Charge transfer with four strictly correlated electrons on 7 sites of a triangular lattice

A finite lattice model has four electrons, at most one per site. Along two unit vectors at 60°, the sites are A (1,0), B (0,1), C (1,1), D (2,1), E (0,2), F (1,2), G (2,2):

   A
  B C D
   E F G

The screened pair energy 100 exp(−r/3)/r is rounded to w = 72, 32, 26, 16 at squared distances r² = 1, 3, 4, 7. For 0 ≤ x ≤ 0.7 the mean occupations are ρ = A 0.2 + x, B 0.3 + x, C 1 − x, D 0.55, E 0.55, F 0.65, G 0.75 − x. A plan is a mixture of configurations (lists of occupied sites) with these means, and V(x) is the least mean repulsion of any plan.

The pair energies are
   B  C  D  E  F  G
A 72 72 32 32 26 16
B    72 26 72 32 16
C       72 72 72 32
D          32 72 72
E             72 26
F                72

Lower bounds. For a potential u on the sites, let c be the least of repulsion minus summed u over the 35 configurations. Averaging over a plan gives V(x) ≥ c + Σ u_i ρ_i(x), a line of slope u_A + u_B − u_C − u_G. Each u below is optimal at the stated x, and a configuration that attains c is in brackets.
1. At x = 0, u = (0, 6, 126, 56, 52, 92, 6) has c = 250 − 184 = 66 (ACEG) and Σuρ = 251.5 − 126x, so V ≥ 317.5 − 126x.
2. At x = 0.7, u = (62, 102, 142, 56, 102, 96, 0) has c = 346 − 402 = −56 (ABCF) and Σuρ = 334.3 + 22x, so V ≥ 278.3 + 22x.
3. Lines 1 and 2 cross at x ≈ 0.26, where u = (10, 50, 96, 50, 56, 62, 0) has c = 260 − 172 = 88 (ABDF) and Σuρ = 211.6 − 36x, so V ≥ 299.6 − 36x.
4. Lines 1 and 3 cross at x ≈ 0.20, where u = (0, 40, 126, 56, 86, 92, 6) has c = 250 − 218 = 32 (ACEG) and Σuρ = 280.4 − 92x, so V ≥ 312.4 − 92x.
5. Lines 2 and 3 cross at x ≈ 0.37, where u = (44, 84, 130, 50, 90, 96, 0) has c = 260 − 274 = −14 (ABDF) and Σuρ = 303.4 − 2x, so V ≥ 289.4 − 2x.
6. Lines 3 and 4 cross at x ≈ 0.23, where u = (0, 40, 102, 56, 62, 68, 6) has c = 250 − 170 = 80 (ACEG) and Σuρ = 227.6 − 68x, so V ≥ 307.6 − 68x.
7. Lines 2 and 5 cross at x ≈ 0.46, where u = (50, 90, 136, 56, 96, 96, 0) has c = 260 − 292 = −32 (ABDF) and Σuρ = 319 + 4x, so V ≥ 287 + 4x.
8. Lines 2 and 7 cross at x ≈ 0.48, where u = (56, 96, 136, 56, 102, 96, 0) has c = 266 − 310 = −44 (ABDE) and Σuρ = 325.3 + 16x, so V ≥ 281.3 + 16x.

Upper bounds. At both ends, and wherever the highest line changes, a plan attains it:
x = 0: 0.3 CDEG + 0.25 BCFG + 0.2 CDEF + 0.15 ACFG + 0.05 ACEG + 0.05 BCDF costs 0.3·306 + 0.25·296 + 0.2·392 + 0.15·290 + 0.05·250 + 0.05·346 = 317.5.
Lines 1 and 4, x = 5.1/34 = 0.15: 0.25 BCFG + 0.2 ACEG + 0.2 BCDF + 0.15 ADEF + 0.15 CDEG + 0.05 CDEF costs 0.25·296 + 0.2·250 + 0.2·346 + 0.15·266 + 0.15·306 + 0.05·392 = 298.6.
Lines 4 and 6, x = 4.8/24 = 0.2: 0.25 BCDF + 0.2 ACEG + 0.2 ADEF + 0.2 BCFG + 0.1 CDEG + 0.05 BCEG costs 0.25·346 + 0.2·250 + 0.2·266 + 0.2·296 + 0.1·306 + 0.05·290 = 294.
Lines 6 and 3, x = 8/32 = 0.25: 0.3 BCDF + 0.25 ACEG + 0.2 ADEF + 0.15 BCFG + 0.05 BCEG + 0.05 BDEG costs 0.3·346 + 0.25·250 + 0.2·266 + 0.15·296 + 0.05·290 + 0.05·244 = 290.6.
Lines 3 and 5, x = 10.2/34 = 0.3: 0.25 BCDF + 0.2 ACEG + 0.2 ADEF + 0.15 BCEG + 0.1 ABDF + 0.1 BCFG costs 0.25·346 + 0.2·250 + 0.2·266 + 0.15·290 + 0.1·260 + 0.1·296 = 288.8.
Lines 5 and 7, x = 2.4/6 = 0.4: 0.3 ABDF + 0.25 BCEG + 0.15 BCDF + 0.1 ACEF + 0.1 ACEG + 0.1 ADEF costs 0.3·260 + 0.25·290 + 0.15·346 + 0.1·346 + 0.1·250 + 0.1·266 = 288.6.
Lines 7 and 8, x = 5.7/12 = 0.475: 0.45 ABDF + 0.25 BCEG + 0.175 ACEF + 0.075 BCDE + 0.025 ACEG + 0.025 ADEF costs 0.45·260 + 0.25·290 + 0.175·346 + 0.075·346 + 0.025·250 + 0.025·266 = 288.9.
Lines 8 and 2, x = 3/6 = 0.5: 0.45 ABDF + 0.25 BCEG + 0.2 ACEF + 0.05 ABDE + 0.05 BCDE costs 0.45·260 + 0.25·290 + 0.2·346 + 0.05·266 + 0.05·346 = 289.3.
x = 0.7: 0.25 ABDE + 0.25 ABDF + 0.2 ABCF + 0.2 ABEF + 0.05 BCDE + 0.05 BCEG costs 0.25·266 + 0.25·260 + 0.2·346 + 0.2·306 + 0.05·346 + 0.05·290 = 293.7.
Mixing neighbouring plans attains it in between, so V is exact throughout. Its greatest sag below its end-to-end chord is 18.5, and relative to that the largest gap was 32% with 2 lines, 12% with 3 or 4, 3.7% with 5, 2.0% with 6 and 0.54% with 7.

At a kink two potentials are optimal, so their difference stops a combination of counts n from fluctuating:
x | slope | in every optimal plan
0.15 | −126 → −92 | n(BE) = 1
0.2 | −92 → −68 | n(CEF) = 2
0.25 | −68 → −36 | n(AB) = 1
0.3 | −36 → −2 | n(DG) = 1
0.4 | −2 → 4 | n(FG) = 1
0.475 | 4 → 16 | n(ABE) = 2
0.5 | 16 → 22 | n(ABC) = 2
For any bias b between −126 and −92, V(x) − bx is least at x = 0.15.